Searching for the best lower bound from a fixed number of operators: 6 electrons in 5 orbitals of the molecule C=C=NOC

The molecule C₃H₅NO (SMILES C=C=NOC, with its heavy atoms numbered from the left). Bond lengths in Å: C2–N 1.22; N–O 1.36. We keep 6 electrons in 5 localized RHF/6-31G orbitals, and freeze the other 32. Filled in the mean field: 1 = σ(N–O), 2 = sp(N), 3 = π(C2–N). Empty: 4 = π*(C2–N), 5 = σ*(N–O).

Let a_p and b_p remove an up and a down electron from orbital p, and E_pq = a_p†a_q + b_p†b_q. Then H = Σ h_pq E_pq + ½ Σ (pq|rs) (E_pq E_rs − δ_qr E_ps) is defined by these rounded integrals, with h_pq = h_qp and (pq|rs) = (qp|rs) = (rs|pq). Any others are set to zero. That can drop small repulsion integrals, apart from their mean field, which we add to h. With that and the rounding, this H is only a model of the active space. Energies are in millihartree.
h11 = −3525, h22 = −3216, h33 = −2807, h44 = −2312, h55 = −2618, h12 = −198, h15 = −414, h25 = −64, h34 = 557
(11|11) = 763, (11|22) = 485, (11|33) = 425, (11|44) = 414, (11|55) = 726, (22|22) = 747, (22|33) = 497, (22|44) = 476, (22|55) = 523, (33|33) = 520, (33|44) = 513, (33|55) = 444, (44|44) = 539, (44|55) = 435, (55|55) = 740
(12|12) = 25, (13|13) = 18, (14|14) = 16, (15|15) = 208, (23|23) = 40, (24|24) = 38, (25|25) = 35, (34|34) = 155, (35|35) = 17, (45|45) = 20
(11|12) = 33, (11|15) = −27, (11|25) = 42, (11|34) = −125, (22|12) = 27, (22|15) = 137, (22|25) = 6, (22|34) = −154, (33|12) = 5, (33|15) = 106, (33|25) = −3, (33|34) = −51, (44|12) = 6, (44|15) = 95, (44|25) = 2, (44|34) = −10, (55|12) = 27, (55|15) = −12, (55|25) = 33, (55|34) = −136
(12|15) = 11, (12|25) = 27, (12|34) = −19, (13|14) = −15, (13|23) = 11, (13|24) = −13, (13|35) = 17, (13|45) = −17, (14|23) = −12, (14|24) = 13, (14|35) = −15, (14|45) = 16, (15|25) = −3, (15|34) = −51, (23|24) = −36, (23|35) = 10, (23|45) = −12, (24|35) = −11, (24|45) = 14, (25|34) = −13, (35|45) = −17

E₀ is the lowest energy of this finite-basis H for 6 electrons with total spin 0. ⟨H⟩ is linear in the moments γ_pq = ⟨E_pq⟩ and Γ(pq|rs) = ⟨E_pq E_rs⟩ − δ_qr γ_ps, the spin-free one- and two-electron reduced density matrices (RDMs). As H is real, we can take the state to be real, with γ_pq = γ_qp and Γ(pq|rs) = Γ(rs|pq) = Γ(qp|sr). Minimizing ⟨H⟩ over all values of the moments that meet a chosen set of necessary conditions is a semidefinite program, and gives a lower bound (the variational 2-RDM method, or bootstrap).

Our operators are the excitations E_pq, the triplet excitations M_pq = √6 b_p†a_q, the singlet pairs S_pq = b_q a_p + b_p a_q, the triplet pairs T_pq = √6 a_q a_p, the hole pairs S† and T†, and c_p = √2 a_p and c†. The square roots only clear fractions. Averaging a state over all directions of its spin leaves γ and Γ unchanged, so we always do so, for trial states too. Then γ and Γ determine the averages of our operators' products. Normal ordering gives
⟨E_pq†E_rs⟩ = δ_pr γ_qs + Γ(qp|rs)
⟨M_pq†M_rs⟩ = 3δ_pr γ_qs − Γ(qp|rs) − 2Γ(qs|rp)
⟨S_pq†S_rs⟩ = Γ(pr|qs) + Γ(ps|qr)
For holes, add 2δ_pq w_rs + 2δ_rs w_pq − δ_ps w_rq − δ_rq w_ps to each Γ(pq|rs), where w = δ − γ.

The N-representability conditions that we impose are:
- Sum rules, two for the number of electrons and one for the total spin: Σ γ_pp = 6, Σ_r Γ(pq|rr) = 5γ_pq and Σ_r Γ(pr|rq) = −γ_pq.
- Box bounds: 0 ≤ γ_pp ≤ 2, 0 ≤ Γ(pp|qq) ≤ 4, and any other γ is within ±1 and Γ within ±2.
- ⟨A†A⟩ ≥ 0 for each single operator A above.
- The square O†O has ⟨O†O⟩ ≥ 0 for every real combination O of the operators in a chosen basis, so that their moment matrix ⟨A†B⟩ is positive semidefinite. It has a block for each type of operator, and the constant 1 counts as type E. Complete blocks give the P (S, T), Q (S†, T†) and G (E, M) conditions.

This H is small enough to diagonalize, so we do that first. To make a trial state, we take the main kets of the exact lowest state, and optimize and round their amplitudes. This trial state, which we don't normalize, gives an upper bound. In its kets, pq creates the singlet pair a_p†b_q† + a_q†b_p†, and pp creates a_p†b_p†.
ψ = 200|11 22 33⟩ − 33|11 22 44⟩ − 20|22 33 55⟩ − 5|11 33 44⟩ − 4|11 33 55⟩ + 4|22 44 55⟩ + 3|11 22 34⟩ − 3|13 22 45⟩ − 2|11 22 55⟩ − 2|11 23 45⟩ − 2|12 33 55⟩ + 2|15 22 34⟩
Its energy is U ≈ −11657.295, and its correlation energy, counted from its first ket, is 53. The orbitals hold 1.98, 2.00, 1.94, 0.06 and 0.02 electrons. By the gap we mean U minus the lower bound, and by a gain or loss a rise or fall of the lower bound. We also solve with complete blocks beforehand, and use that bound and E₀ to judge our progress and decide when to stop.

We start with the operators that come nearest to annihilating ψ, those whose ⟨A†A⟩ in ψ is under 0.5 times its average over all states with this number and spin:
Block E: all but the constant, E11, E22, E33, E41, E42, E43, E51, E52 and E53
Block M: all but M41, M42, M43, M51, M52 and M53
Block S: all but S11, S12, S13, S22, S23 and S33
Block S†: all but S44†, S45† and S55†
Block T: all but T12, T13 and T23
Block T†: all but T45†
Block c: c4, c5
Block c†: c1†, c2†, c3†
The bound is then −12972.

We may add 13 operators, and want the smallest gap. We first choose them greedily. At each step we look for single operators or small groups that would rule out the current minimizer, and shortlist them, mainly by cheap estimates that use ψ. We try each candidate by solving again, and keep the one that raises the bound most per operator. Those that we show or work through are picked afterwards: the winner, and a sample that favours large gains and violations. Choices are made before rounding, and ties or very near ties are broken arbitrarily. Gains, losses and computed bounds follow from the rounded gaps, so a very small gain or loss shows as zero. Moments, matrix entries, weights and other diagnostics are each rounded from unrounded values, so they can disagree in the last digits, or show as zero when small. Numbers are computed in floating point unless they are called proved. Proved bounds are rounded outwards, and the windows between them come from the printed numbers, as do percentages. By the minimizer we mean the optimal moments, taken near their analytic centre if they aren't unique.

The dual solution is a certificate: it writes ⟨H⟩ as the bound plus nonnegative terms, such as weighted squares. A term's slack is its value in ψ, so the slacks add up to the gap and show where the bound, or ψ, falls short. In a tight certificate, an operator's square can therefore have a large weight only if the operator nearly annihilates ψ. A certificate's split into squares isn't unique, so squares that we quote in different places can come from different splits.

Step 1. The gap is 1315. We try 39 candidates.
Terms with most slack, taking at most one from each block: 208(2 + Γ(15|15)) has 375; 155(2 + Γ(34|34)) has 260; 102(2 − Γ(15|34)) has 197.
The off-diagonal moments that lower the minimizer's energy most, relative to ψ, are Γ(22|34) = 2 (0.05 in ψ; coefficient −308 in ⟨H⟩, counting every term with this moment), Γ(15|22) = −2 (0.00 in ψ; coefficient 274 in ⟨H⟩), Γ(11|34) = 2 (0.05 in ψ; coefficient −250 in ⟨H⟩) and Γ(15|33) = −2 (0.00 in ψ; coefficient 212 in ⟨H⟩).
As a check, we then solve for each operator not yet in block E, with these gains: the constant → 6; E11 → 6; E22 → 6; E33 → 6; E41 → 145; E42 → 172; E43 → 520; E51 → 585; E52 → 135; E53 → 142.
And for each not yet in block M: M41 → 293; M42 → 207; M43 → 440; M51 → 493; M52 → 150; M53 → 329.
And for each not yet in block S: S11 → 418; S12 → 68; S13 → 123; S22 → 146; S23 → 92; S33 → 317.
And for each not yet in block S†: S44† → 444; S45† → 213; S55† → 510.
And for each not yet in block T: T12 → 4; T13 → 4; T23 → 4.
And for each not yet in block T†: T45† → 6.
And for each not yet in block c: c1 → 2; c2 → 2; c3 → 2.
And for each not yet in block c†: c4† → 2; c5† → 4.
The best of these is also the best of our candidates. We keep E51, which moves an electron from σ(N–O) to σ*(N–O). To see why E15 and E51 go together, note that E15|22 33 55⟩ = E51|11 22 33⟩. These kets have amplitudes −20 and 200 in ψ, so they cancel in E15 + 0.1 E51. Its square averages to 0.0026 in ψ, against 0.023 for E15 alone. The new certificate has E51 in the square of E15 − 0.49 E34 + 0.25 E51 − 0.03 E44 + …, with weight 424, and its cross terms with E51 supply all of the coefficient 208 of Γ(15|15) in ⟨H⟩.

Step 2. The gap is 730. We try 34 candidates, and show 8.
Terms with most slack: 155(2 + Γ(34|34)) has 260; 38(2 + Γ(24|24)) has 74; 35(2 + Γ(25|25)) has 69.
(a) The minimizer has Γ(22|34) = 2.00 (0.05 in ψ; coefficient −308 in ⟨H⟩), γ22 = 2.00, γ44 = 0.02, Γ(22|22) = 2.00 and Γ(34|43) = 0.02. For O = E34 − 0.4 E22,
⟨O†O⟩ = [γ44 + Γ(34|43)] + 0.16[γ22 + Γ(22|22)] − 0.8Γ(22|34) = 0.04 + 0.64 − 1.60 = −0.92, against 0.66 in ψ.
Adding E22 gains 2.
(b) The minimizer has Γ(14|24) = −2 (0.00 in ψ; coefficient 26 in ⟨H⟩) and Γ(14|14) = −2 (0.00 in ψ; coefficient 16 in ⟨H⟩). For A = S11†, B = S12† and C = S44†,
⟨A†A⟩ = 4 − 4γ11 + 2Γ(11|11) = 0.00
⟨A†B⟩ = −2γ12 + 2Γ(11|12) = 0, ⟨B†B⟩ = 2 − γ11 − γ22 + Γ(11|22) + Γ(12|21) = 0.00
⟨A†C⟩ = 2Γ(14|14) = −4, ⟨B†C⟩ = 2Γ(14|24) = −4, ⟨C†C⟩ = 4 − 4γ44 + 2Γ(44|44) = 3.90
So O = A + B + C has ⟨O†O⟩ = −12, against 3.9 in ψ.
Adding S44† would constrain Γ(34|34), Γ(24|24), Γ(14|24), Γ(14|14) and γ34, whose box-bound terms have slack 260 + 74 + 52 + 32 + 2 = 420. It gains 417.
Gains from other candidates: E33 → 2; E42 → 168; E43 → 327; M42 → 203; M43 → 383; S55† → 114.
We keep S44†, which puts a singlet pair into π*(C2–N). Note that S33†|11 22 44⟩ = S44†|11 22 33⟩. These kets have amplitudes −33 and 200 in ψ, so they cancel in S33† + 0.17 S44†. Its square averages to 0.0006 in ψ, against 0.11 for S33† alone. The new certificate has S44† in the square of S33† + 0.28 S44† + 0.25 S22† + 0.17 S12† + …, with weight 138, and its cross terms with S44† supply all of the coefficient 155 of Γ(34|34) in ⟨H⟩.

Step 3. The gap is 313. We try 26 candidates, and show 13.
Slack in each block or other part of the certificate, leaving out any that rounds to zero: box bounds 257, E 37, M 6, S 3, S† 10.
Terms with most slack: 35(2 + Γ(25|25)) has 69; 30(2 − Γ(14|35)) has 60; 26(2 − Γ(25|34)) has 52.
(a) The minimizer has Γ(25|34) = 2 (0.02 in ψ; coefficient −26 in ⟨H⟩), Γ(24|35) = 2 (0.02 in ψ; coefficient −22 in ⟨H⟩), γ33 = 1.87, γ44 = 0.14, Γ(22|44) = 0.27, Γ(24|42) = −0.13, Γ(33|55) = 0.06 and Γ(35|53) = −0.03. For O = M24 + 0.6 M53,
⟨O†O⟩ = [3γ44 − 2Γ(22|44) − Γ(24|42)] + 0.36[3γ33 − 2Γ(33|55) − Γ(35|53)] − 1.2[Γ(24|35) + 2Γ(25|34)] = 0.01 + 1.99 − 7.20 = −5.20, against 2.0 in ψ.
Adding M53 would constrain Γ(14|35), Γ(25|34), Γ(24|35) and Γ(35|35), whose box-bound terms have slack 60 + 52 + 44 + 34 = 190. It gains 182.
(b) The minimizer has Γ(14|35) = 2 (0.01 in ψ; coefficient −30 in ⟨H⟩), Γ(14|41) = −0.12 and Γ(14|42) = 0.00. For O = E14 + E24 − E53,
⟨O†O⟩ = [γ44 + Γ(14|41)] + [γ44 + Γ(24|42)] + [γ33 + Γ(35|53)] + 2Γ(14|42) − 2Γ(14|35) − 2Γ(24|35) = 0.02 + 0.01 + 1.84 + 0.00 − 4.00 − 4.00 = −6.13, against 1.9 in ψ.
Adding E53 would constrain Γ(14|35), Γ(24|35) and Γ(35|35), whose box-bound terms have slack 60 + 44 + 34 = 138. It gains 132.
(c) The minimizer has γ55 = 0.04, Γ(25|52) = −0.03 and Γ(34|43) = 0.00. For O = E25 − 0.6 E43,
⟨O†O⟩ = [γ55 + Γ(25|52)] + 0.36[γ33 + Γ(34|43)] − 1.2Γ(25|34) = 0.01 + 0.67 − 2.40 = −1.72, against 0.68 in ψ.
Adding E43 would constrain Γ(25|34), whose box-bound term has slack 52. It gains 82.
Gains from other candidates: E41 → 55; E52 → 115; M42 → 73; M43 → 130; M51 → 61; M52 → 119; S23 → 82; S45† → 157; S55† → 114; T13 → 28.
We keep M53, which moves an electron from π(C2–N) to σ*(N–O) and flips its spin. The new certificate has M53 in the square of M14 + 0.43 M24 − 0.19 M35 + 0.15 M53 + …, with weight 103, and its cross terms with M53 supply all of the coefficient −26 of Γ(25|34) in ⟨H⟩.

Step 4. The gap is 131.0. We try 24 candidates.
Slack by part: box bounds 87, E 19, M 19, S 2, S† 4.
Terms with most slack: 35(2 + Γ(25|25)) has 69; the square of E15 + 0.24 E51 − 0.2 E34 + 0.06 E55 + … with weight 437 has 19; 9.0(2 − Γ(24|35)) has 18.
Off the diagonal, the energy is lowered most by Γ(25|25) = −2 (−0.04 in ψ; coefficient 35 in ⟨H⟩), Γ(15|15) = −0.42 (−0.20 in ψ; coefficient 208 in ⟨H⟩), Γ(24|35) = 2 (0.02 in ψ; coefficient −22 in ⟨H⟩) and γ34 = −0.01 (0.02 in ψ; coefficient 1114 in ⟨H⟩).
As a check, we then solve for each operator not yet in block E, with these gains: the constant → 0.2; E11 → 0.2; E22 → 0.2; E33 → 0.1; E41 → 0.2; E42 → 16.4; E43 → 19.7; E52 → 72.8; E53 → 17.0.
And for each not yet in block M: M41 → 2.7; M42 → 0.5; M43 → 19.6; M51 → 14.1; M52 → 80.6.
And for each not yet in block S: S11 → 11.0; S12 → 0.0; S13 → 0.5; S22 → 65.3; S23 → 12.6; S33 → 2.1.
And for each not yet in block S†: S45† → 20.0; S55† → 82.5.
And for each not yet in block T: T12 → 0.0; T13 → 0.0; T23 → 12.7.
And for each not yet in block T†: T45† → 16.7.
The best of these is also the best of our candidates. We keep S55†, which puts a singlet pair into σ*(N–O). Note that S11†|22 33 55⟩ = S55†|11 22 33⟩. These kets have amplitudes −20 and 200 in ψ, so they cancel in S11† + 0.1 S55†. Its square averages to 0.00009 in ψ, against 0.040 for S11† alone. The new certificate has S55† in the square of S11† + 0.35 S22† − 0.27 S15† + 0.16 S55† + …, with weight 157, and its cross terms with S55† supply all of the coefficient 35 of Γ(25|25) in ⟨H⟩.

In tables, O combines the new operators, and perhaps some already in the basis, so that its square has a negative average at the minimizer.

Step 5. The gap is 48.5. We try 23 candidates, and show 8.
Slack by part: box bounds 17.8, E 11.7, M 13.2, S 0.9, S† 4.8, T† 0.1.
Off the diagonal, the energy is lowered most by Γ(24|35) = 2 (0.02 in ψ; coefficient −22 in ⟨H⟩), γ34 = −0.009 (0.024 in ψ; coefficient 1114 in ⟨H⟩), Γ(15|34) = 0.34 (0.07 in ψ; coefficient −102 in ⟨H⟩) and Γ(15|15) = −0.27 (−0.20 in ψ; coefficient 208 in ⟨H⟩).
The minimizer has Γ(24|35) = 2 (0.02 in ψ; coefficient −22 in ⟨H⟩), γ33 = 1.92, γ44 = 0.09, Γ(24|42) = −0.07 and Γ(35|53) = −0.02. For O = E24 − 0.6 E53,
⟨O†O⟩ = [γ44 + Γ(24|42)] + 0.36[γ33 + Γ(35|53)] − 1.2Γ(24|35) = 0.02 + 0.68 − 2.40 = −1.70, against 0.67 in ψ.
Adding E53 gains 16.6.
Other candidates:
add | O | ⟨O†O⟩ | in ψ | gain
E42 | E35 − 0.6 E42 | −1.7 | 0.68 | 17.0
E43 | E25 + 0.4 E43 | −0.41 | 0.33 | 22.9
M41 | M35 + 0.6 M45 + 0.1 M41 | −0.030 | 0.058 | 2.1
M43 | M25 + 0.4 M43 | −1.5 | 0.89 | 19.6
S45† | S23† − 0.5 S45† | −0.61 | 0.44 | 19.3
T23 | T45 − 0.4 T23 | −1.3 | 0.93 | 13.3
T45† | T23† − 0.4 T45† | −1.4 | 0.92 | 17.0
We keep E43, which moves an electron from π(C2–N) to π*(C2–N). Note that E34|11 22 44⟩ = E43|11 22 33⟩. These kets have amplitudes −33 and 200 in ψ, so they cancel in E34 + 0.17 E43. Its square averages to 0.0036 in ψ, against 0.056 for E34 alone. The new certificate has E43 in the square of E34 − 0.37 E15 + 0.25 E25 + 0.2 E43 + …, with weight 178, and its cross terms with E43 supply 71 of the coefficient 155 of Γ(34|34) in ⟨H⟩.

If a square averages to −v at the minimizer, forcing it up to zero should raise the bound by about kv²/2, where k is its stiffness. A new operator often gains more than that, since it allows other squares too. One extra solve gives the stiffness of every square: 1/k = gᵀ(∇²Φ)⁻¹g, where g is the gradient of that average with respect to the independent moments, and Φ = −μ Σ log det is the interior-point solver's barrier, summed over the blocks and scalar inequalities, at the central path's point with μ = gap/200. These estimates can be a poor guide, so we leave them out at steps where box bounds account for much of the gap, and out of a step's table, or its set of worked examples, if that has an estimate far above the gap.

Step 6. The gap is 25.62. We try 23 candidates, and show 8.
Terms with most slack: the square of M14 + 0.74 M24 + 0.16 M53 + 0.13 M13 + … with weight 96 has 9; the square of S11† + 0.5 S22† − 0.24 S15† + 0.21 S33† + … with weight 144 has 2.7; the square of E15 + 0.51 E34 − 0.31 E55 + 0.14 E51 + … with weight 188 has 2.6.
(a) The minimizer has Γ(14|35) = 0.67 (0.01 in ψ; coefficient −30 in ⟨H⟩). For A = S13† and B = S45†,
⟨A†A⟩ = 2 − γ11 − γ33 + Γ(11|33) + Γ(13|31) = 0.03
⟨A†B⟩ = Γ(14|35) + Γ(15|34) = 0.71, ⟨B†B⟩ = 2 − γ44 − γ55 + Γ(44|55) + Γ(45|54) = 1.94
So O = A − 0.3B has ⟨O†O⟩ = −0.22, against 0.13 in ψ.
Adding S45† would give the enlarged matrix the lowest eigenvalue −0.25, whose eigenvector's square has stiffness 240, which suggests a gain of 7.5. It gains 15.21.
(b) The minimizer has Γ(14|35) = 0.67 (0.01 in ψ; coefficient −30 in ⟨H⟩). For A = M15, B = M34 and C = M43,
⟨A†A⟩ = 3γ55 − 2Γ(11|55) − Γ(15|51) = 0.12
⟨A†B⟩ = −2Γ(13|45) − Γ(15|43) = −0.02, ⟨B†B⟩ = 3γ44 − 2Γ(33|44) − Γ(34|43) = 0.18
⟨A†C⟩ = −2Γ(14|35) − Γ(15|34) = −1.38, ⟨B†C⟩ = −3Γ(34|34) = 1.03, ⟨C†C⟩ = 3γ33 − 2Γ(33|44) − Γ(34|43) = 5.78
So O = A − 0.6B + 0.3C has ⟨O†O⟩ = −0.47, against 0.27 in ψ.
Adding M43 would give eigenvalue −0.45 and stiffness 64, so we expect 6.5. It gains 10.21.
(c) The minimizer has Γ(14|35) = 0.67 (0.01 in ψ; coefficient −30 in ⟨H⟩), γ33 = 1.94, γ44 = 0.07, Γ(14|41) = −0.04 and Γ(35|53) = −0.02. For O = E14 − 0.3 E53,
⟨O†O⟩ = [γ44 + Γ(14|41)] + 0.09[γ33 + Γ(35|53)] − 0.6Γ(14|35) = 0.03 + 0.17 − 0.40 = −0.20, against 0.17 in ψ.
Adding E53 would give eigenvalue −0.27 and stiffness 120, so we expect 4.4. It gains 11.65.
Gains from other candidates: M41 → 0.93; M43 and M51 → 14.66; M51 → 3.73; S13 → 3.09; S23 → 0.31.
We keep S45†, which puts a singlet pair into π*(C2–N) and σ*(N–O). Note that S13†|13 22 45⟩ = −2 S45†|11 22 33⟩ and S13†|15 22 34⟩ = S45†|11 22 33⟩. In ψ, |13 22 45⟩, |15 22 34⟩ and |11 22 33⟩ have amplitudes −3, 2 and 200, so they cancel in S13† − 0.04 S45†. Its square averages to 0.00065 in ψ, against 0.0038 for S13† alone. The new certificate has S45† in the square of S13† + 0.73 S23† − 0.19 S14† − 0.1 S45† + …, with weight 150, and its cross terms with S45† supply all of the coefficient −30 of Γ(14|35) in ⟨H⟩.

Steps 7 to 10, showing only what we keep:
step | gap | add | O | ⟨O†O⟩ | in ψ | gain
7 | 10.41 | S11 | S55 + 0.1 S11 | −0.038 | 0.0028 | 2.86
8 | 7.55 | S33 | S44 + 0.7 S34 + 0.16 S33 | −0.030 | 0.0045 | 1.06
9 | 6.49 | M43, M51 | M15 − M34 + 0.2 M43 − 0.2 M51 | −0.20 | 0.046 | 1.51
10 | 4.98 | S22 | S55 + 0.8 S44 + 0.15 S33 + 0.1 S11 + 0.07 S22 | −0.018 | 0.0059 | 0.70

With 11 operators added, the bound is −11661.58 and the gap is 4.28. We stop here, because the gap is already small enough. From now on we allow only 11 operators, instead of 13.

Later choices can make earlier ones redundant, so we next try swaps. We take out each of the added operators in turn, try up to 20 likely others in its place, and list the best of them. For up to seven rounds we make the best swap, unless it gains very little. After the first round, a table may show only the best swap and a random sample of the others.

Swap 1. The gap is 4.28.
take out | gap without it | put in | gap then
E43 | 25.38 | M41 | 25.24
E51 | 15.81 | S12 | 15.62
M43 | 5.64 | E52 | 5.32
M51 | 5.15 | E52 | 4.77
M53 | 4.28 | E52 | 3.79
S11 | 6.13 | M52 | 5.33
S22 | 4.98 | E52 | 4.37
S33 | 4.94 | E52 | 4.55
S44† | 59.8 | M42 | 7.22
S45† | 4.59 | E52 | 4.06
S55† | 8.02 | M52 | 7.00
Without M53, the minimizer has Γ(15|25) = 0.046 (0.019 in ψ; coefficient −6 in ⟨H⟩) and Γ(25|52) = −0.0252 (−0.0224 in ψ; coefficient 35 in ⟨H⟩). For A = E25, B = E15, C = E51 and D = E52,
⟨A†A⟩ = γ55 + Γ(25|52) = 0.0030
⟨A†B⟩ = Γ(15|52) = −0.0030, ⟨B†B⟩ = γ55 + Γ(15|51) = 0.0278
⟨A†C⟩ = Γ(15|25) = 0.0457, ⟨B†C⟩ = Γ(15|15) = −0.211, ⟨C†C⟩ = γ11 + Γ(15|51) = 1.97
⟨A†D⟩ = Γ(25|25) = −0.060, ⟨B†D⟩ = Γ(15|25) = 0.046, ⟨C†D⟩ = γ12 + Γ(15|52) = 0.00, ⟨D†D⟩ = γ22 + Γ(25|52) = 1.97
So O = A − 0.6B − 0.1C + 0.04D has ⟨O†O⟩ = −0.0020, against 0.0025 in ψ.
We swap M53 for E52.

Swap 2. The gap is 3.79.
Slack by part: E 1.55, M 0.52, S 0.41, S† 0.86, T† 0.45.
take out | gap without it | put in | gap then
E43 | 25.75 | M41 | 25.15
E51 | 15.64 | S12 | 15.51
E52 | 4.28 | S12 | 3.97
M43 | 5.32 | S13 | 5.17
M51 | 4.77 | E11 | 4.63
S11 | 5.63 | M52 | 5.14
S22 | 4.37 | S12 | 4.19
S33 | 4.67 | S12 | 4.52
S44† | 59.2 | S12 | 7.80
S45† | 4.11 | M52 | 3.95
S55† | 7.78 | M52 | 7.24
These swaps would gain very little, if anything, so we stop.

A greedy search favours the blocks that it has already opened. So for each block that lacks more than 5 operators at the start, we also try filling it first, and using the others only once it stops gaining. In both stages we undo any last steps that gain little per operator. These are the operators picked, with the gap after each:
Block E first: E51 → 730; E43 → 403; E42 → 240.8; E53 → 151.9; E52 → 88.5; E41 → 53.7; E22 → 50.7; E11 and E33 → 45.3; S55† → 25.71; S44† → 7.79.
Block M first: M51 → 822; M43 → 479; M41 → 267.4; M42 → 165.9; M52 → 99.0; M53 → 51.4; E43 → 29.83; E51 → 20.37; S55† → 12.16; S11 → 7.76; S44† → 5.22.
Block S first: S11 → 897; S33 → 585; S22 → 441; S13 → 326; S23 → 240.7; S12 → 177.0; E43 → 35.1; E51 → 18.32; S55† → 11.48; S44† → 7.86; S45† → 5.44.
We also try a beam search, with a tighter shortlist. It extends each basis by only its most promising candidates, and keeps the best four such bases of each size, counting those with equal gaps as one. It picks these, with the gap after each: E43 → 795; S55† → 301; S44† → 133.2; S45† → 23.15; E51 → 10.43; M51 → 9.78; E11 and E33 → 5.98; M43 → 4.28; E52 → 3.92; the constant → 3.64.

We can also work downwards, by completing blocks and then repeatedly dropping the new operators that the certificate needs least, until few enough are left:
blocks completed | new operators | gap with them all | left after pruning | gap
all | 34 | 2.490 | E11, E33, E43, E51, E52, M43, M51, S11, S44†, S45†, S55† | 3.68

The best choice that we kept is the constant, E11, E33, E43, E51, E52, M43, M51, S44†, S45† and S55†, with a gap of 3.64 against the greedy 4.28. It has 7 operators in common with the greedy choice.

Completing every block, which gives all of P, Q and G, would leave a gap of 2.490. Adding the T1 and T2 conditions as well, ⟨O†O + OO†⟩ ≥ 0 for every cubic O, would leave 0.341.

The sum-of-squares certificate for the conditions that we chose, rounded to rational numbers and verified in exact arithmetic, proves E₀ ≥ −11660.94. These are some of its main squares:
weight | operator | slack
509 | E15 − 0.22 E11 − 0.2 E55 + 0.49 + … | 0.21
162 | E34 − 0.38 E55 + 0.37 E44 + 0.33 E33 + … | 0.24
134 | S22† + 0.58 S12† + 0.24 S11† + 0.16 S33† + … | 0.43
98 | S33† − 0.21 S34† + 0.17 S44† + 0.07 S12† + … | 0.17
96 | M15 + 0.35 M11 + 0.26 M55 + 0.15 M44 + … | 0.17
62 | E11 + 0.99 E55 + 0.52 E21 − 1.15 + … | 0.24
The sum E11 + E55 counts the electrons in σ(N–O) and σ*(N–O) together, and that number fluctuates much less than its parts: its variance is 0.0025 in ψ, against 0.041 for E11 alone.

With the trial state, we have proved −11660.94 ≤ E₀ ≤ −11657.29, a window of 3.65, or 6.9% of ψ's correlation energy. Our earlier diagonalization gave E₀ ≈ −11657.62, so the lower bound is off by 3.32 and the upper by 0.33.